8 particles with the Coulomb repulsion 1/r in a periodic 3D cell

8 identical classical particles lie in a periodic cell of volume 8, which is a cube. They and their images interact by v(r) = 1/r, in a uniform neutralizing background. Enclose e₀, the least value of the energy per particle e.

Bounds, including those on the frustration, are rounded outwards (lower ones down, upper ones up). Gaps come from the printed bounds.

The edges are 2, 2, 2, and the wave exp(2πik·x) with indices (n₁ n₂ n₃) has k² = q/4, where q = n₁² + n₂² + n₃². Take Ewald's split v = s + w with s = erfc(√π r)/r, and let a hat denote the Fourier transform. Then e = b + ½ Σ s(r) + ½ Σ m ŵ(k). The first sum is over a particle's partners and images, averaged over particles, and the second over k ≠ 0, with m = |Σ exp(2πik·x)|²/64. The constant is b = [−ŝ(0) − w(0)]/2 = −1.5. Both sums are nonnegative, and a particle's own images give 8.03×10⁻⁷, so e₀ ≥ −1.5000.

A Bravais lattice fits if its reciprocal basis has integer indices with determinant ±8. The best found are:
basis | q | first three r (partners) | ½ Σ s | ½ Σ m ŵ | e, at most
(0 2 0) (2 −1 0) (1 0 2) | 4, 5, 5 | 1 (2), 1.118 (4), 1.146 (4) | 0.02953 | 0.03288 | −1.43759
(2 0 0) (1 0 2) (1 −2 0) | 4, 5, 5 | 1 (4), 1.225 (8), 1.414 (4) | 0.03194 | 0.03447 | −1.43359
(0 2 0) (2 0 0) (1 1 2) | 4, 4, 6 | 1 (2), 1.118 (8), 1.414 (4) | 0.030934 | 0.035744 | −1.43332
(0 2 0) (2 0 0) (1 0 2) | 4, 4, 5 | 1 (4), 1.118 (4), 1.414 (4) | 0.0345 | 0.0386 | −1.4269
The best of 304 numerical descents is lower by 0.00327. Its fractional coordinates are about (0 0 0), (0 0.5 0.25), (0 0.5 0.75), (0.25 0 0.5), (0.5 0.25 0), (0.5 0.5 0.5), (0.5 0.75 0), (0.75 0 0.5). A particle's nearest partners average 1.5 at 1.00, 6 at 1.12 and 6 at 1.22, and its verified energy gives e₀ ≤ −1.44086.

Following Delsarte and Yudin, move a function g(x) = Σ g_k cos(2πk·x)/8 from the first sum to the second. Both stay nonnegative if g lies below s summed over images and g_k ≥ −ŵ(k), and the bound rises by [g₀ − g(0)]/2. Linear programs find g, and Taylor bounds on boxes prove the inequality. Gaps are relative to the 0.0591 between b and the upper bound. Unused waves have g_k = 0, so their ½ Σ m ŵ is dropped, which is listed for the best trial on the same scale. The relaxed (dual) optimum can give an unused wave an impossible m ≤ −0.002, and the first with k² < 5.5 is named.
q up to | waves | lower bound | gap | dropped | violated | seconds
1 | 6 | −1.4829 | 71% | 53% | m(1 1 0) = −0.17 | 0.2
2 | 18 | −1.4755 | 59% | 53% | m(2 2 0) = −0.11 | 0.2
4 | 32 | −1.4755 | 59% | 35% | m(2 2 0) = −0.11 | 0.07
9 | 122 | −1.44191 | 1.8% | under 0.1% | m(3 1 0) = −0.086 | 0.3 (second of two passes)
14 | 250 | −1.44101 | 0.25% | under 0.1% | m(4 1 1) = −0.025 | 0.5
19 | 364 | −1.44099 | 0.22% | under 0.1% | – | 1.2
So −1.44099 ≤ e₀ ≤ −1.44086.

Some waves of the best certificate, with m averaged over those related by symmetry (uncertified; 0 means zero within the solvers' tolerance):
indices | number | q | k | ŵ | ŵ + g_k | m, relaxed | m, trial
(1 0 0) | 6 | 1 | 0.500 | 0.581 | 0.506 | 0 | 0
(1 1 0) | 12 | 2 | 0.707 | 0.132 | 0.0752 | 0 | 0
(1 1 1) | 8 | 3 | 0.866 | 0.0402 | 0 | 0.0093 | 0
(2 0 0) | 6 | 4 | 1.000 | 0.0138 | 0 | 0.14 | 0.25
(2 1 0) | 24 | 5 | 1.118 | 0.00502 | 0 | 0.33 | 0.25
(2 1 1) | 24 | 6 | 1.225 | 0.00191 | 0 | 0.19 | 0.25
(2 2 0) | 12 | 8 | 1.414 | 0.000297 | 8.1×10⁻⁹ | 0 | 0
(2 2 1) | 24 | 9 | 1.500 | 0.000120 | 0.00055 | 0 | 0
(3 0 0) | 6 | 9 | 1.500 | 0.000120 | 0.00740 | 0 | 0

The infinite bcc crystal has e = −1.444231. This cell provably frustrates it, by between 0.00324 and 0.00338 per particle.